A Schur complement for the Bose–Hubbard model on the complete bipartite graph of 3 + 3 sites

The bonds ⟨ij⟩ are 1–4, 1–5, 1–6, 2–4, 2–5, 2–6, 3–4, 3–5, 3–6. N bosons have H = −Σ t(bᵢ†bⱼ + bⱼ†bᵢ) + Σ U nᵢ(nᵢ − 1)/2. Enclose the lowest eigenvalue E₀ for
  (a) N = 3; t = 1; U = 3
  (b) N = 3; t = 3; U = 8
  (c) N = 3; t = 1; U = 12

Bounds, including intermediate ones, are rounded outwards (lower ones down, upper ones up). Percentages come from the rounded numbers as printed.

(a) Use the symmetric wavefunction ψ of the N positions, labelled by the sites' occupations. A hop from a site with n bosons then carries a factor n. No off-diagonal element is positive, so by Perron–Frobenius some ground state is nonnegative and has every symmetry. Up to the site permutations (1 4 2 5 3 6) and (1 2), the amplitudes (with their weights) are ψ₁ on 300000 (6), ψ₂ on 210000 (36), ψ₃ on 200100 (54), ψ₄ on 111000 (12), ψ₅ on 110100 (108). The weight w counts the configurations that share an amplitude, times N!/Π nᵢ!. H is symmetric for the squared norm Σ wψ², and ⟨H⟩ = Σ wψ(Hψ)/Σ wψ². On the amplitudes, H acts as
  (Hψ)₁ = 9ψ₁ − 9ψ₃
  (Hψ)₂ = 3ψ₂ − 3ψ₃ − 6ψ₅
  (Hψ)₃ = −ψ₁ − 2ψ₂ + ψ₃ − 4ψ₅
  (Hψ)₄ = −9ψ₅
  (Hψ)₅ = −2ψ₂ − 2ψ₃ − ψ₄ − 4ψ₅

Single out ψ₅, which has the lowest diagonal entry. Call its index a, and write Hₐₖ for the coefficient of ψₖ in (Hψ)ₐ. The block Q of the other amplitudes has no positive off-diagonal element. So for any positive vector u, it exceeds the diagonal matrix of the ratios dₖ = (Qu)ₖ/uₖ by a sum of squares. Eliminating those amplitudes then proves H ≥ E, if E is below every dₖ and Σₖ HₐₖHₖₐ/(dₖ − E) ≤ Hₐₐ − E. With u = (1, …, 1) the ratios are 0, 0, −2, 0, and E = −7.98 passes:
  12/(0 + 7.98) + 8/(−2 + 7.98) + 9/(0 + 7.98) ≤ 3.9694 ≤ −4 + 7.98 = 3.98.

With u = (4, 7, 6, 10) the ratios are −9/2, 3/7, −2, 0, and E = −7.93 passes:
  12/(3/7 + 7.93) + 8/(−2 + 7.93) + 9/(0 + 7.93) ≤ 3.9197 ≤ −4 + 7.93 = 3.93.

For an upper bound, ψ = (3, 6, 5, 9, 8) has Hψ = (−18, −45, −42, −72, −63) and ⟨H⟩ = (−324 − 9720 − 11340 − 7776 − 54432)/(54 + 1296 + 1350 + 972 + 6912) = −387/49 ≤ −7.8979. Second-order perturbation theory, Hₐₐ − Σₖ HₐₖHₖₐ/(Hₖₖ − Hₐₐ), gives −4 − 12/7 − 8/5 − 9/4 ≈ −9.564, provably too low.

Hence −7.93 ≤ E₀ ≤ −7.8979, a gap of 0.41% of the trial energy's depth below the best unsymmetrized configuration (at 0). Numerically (uncertified) E₀ ≈ −7.9029, so the lower bound has 84% of the slack.

(b) Now
  (Hψ)₁ = 24ψ₁ − 27ψ₃
  (Hψ)₂ = 8ψ₂ − 9ψ₃ − 18ψ₅
  (Hψ)₃ = −3ψ₁ − 6ψ₂ + 2ψ₃ − 12ψ₅
  (Hψ)₄ = −27ψ₅
  (Hψ)₅ = −6ψ₂ − 6ψ₃ − 3ψ₄ − 12ψ₅

Single out ψ₅. With u = (1, …, 1) the ratios are −3, −1, −7, 0, and E = −24.2 passes:
  108/(−1 + 24.2) + 72/(−7 + 24.2) + 81/(0 + 24.2) ≤ 12.1884 ≤ −12 + 24.2 = 12.2.

With u = (4, 8, 7, 11) the ratios are −93/4, 1/8, −46/7, 0, and E = −23.99 passes:
  108/(1/8 + 23.99) + 72/(−46/7 + 23.99) + 81/(0 + 23.99) ≤ 11.9885 ≤ −12 + 23.99 = 11.99.

For an upper bound, ψ = (3, 6, 5, 9, 8) has Hψ = (−63, −141, −131, −216, −189) and ⟨H⟩ = (−1134 − 30456 − 35370 − 23328 − 163296)/(54 + 1296 + 1350 + 972 + 6912) = −1174/49 ≤ −23.9591. Second-order perturbation theory gives −12 − 27/5 − 36/7 − 27/4 ≈ −29.293, provably too low.

Hence −23.99 ≤ E₀ ≤ −23.9591, a gap of 0.13% of the trial energy's depth below the best unsymmetrized configuration (at 0). Numerically E₀ ≈ −23.9835, so the upper bound has 79% of the slack.

(c) Now
  (Hψ)₁ = 36ψ₁ − 9ψ₃
  (Hψ)₂ = 12ψ₂ − 3ψ₃ − 6ψ₅
  (Hψ)₃ = −ψ₁ − 2ψ₂ + 10ψ₃ − 4ψ₅
  (Hψ)₄ = −9ψ₅
  (Hψ)₅ = −2ψ₂ − 2ψ₃ − ψ₄ − 4ψ₅

Single out ψ₅. With u = (1, …, 1) the ratios are 27, 9, 7, 0, and E = −6.7 passes:
  12/(9 + 6.7) + 8/(7 + 6.7) + 9/(0 + 6.7) ≤ 2.6916 ≤ −4 + 6.7 = 2.7.

With u = (1, 4, 3, 12) the ratios are 9, 39/4, 7, 0, and E = −6.67 passes:
  12/(39/4 + 6.67) + 8/(7 + 6.67) + 9/(0 + 6.67) ≤ 2.6654 ≤ −4 + 6.67 = 2.67.

For an upper bound, ψ = (1, 4, 3, 14, 11) has Hψ = (9, −27, −23, −99, −72) and ⟨H⟩ = (54 − 3888 − 3726 − 16632 − 85536)/(6 + 576 + 486 + 2352 + 13068) = −1524/229 ≤ −6.6550. Second-order perturbation theory gives −4 − 3/4 − 4/7 − 9/4 ≈ −7.571, provably too low.

Hence −6.67 ≤ E₀ ≤ −6.6550, a gap of 0.23% of the trial energy's depth below the best unsymmetrized configuration (at 0). Numerically E₀ ≈ −6.6622, so the lower bound has 52% of the slack.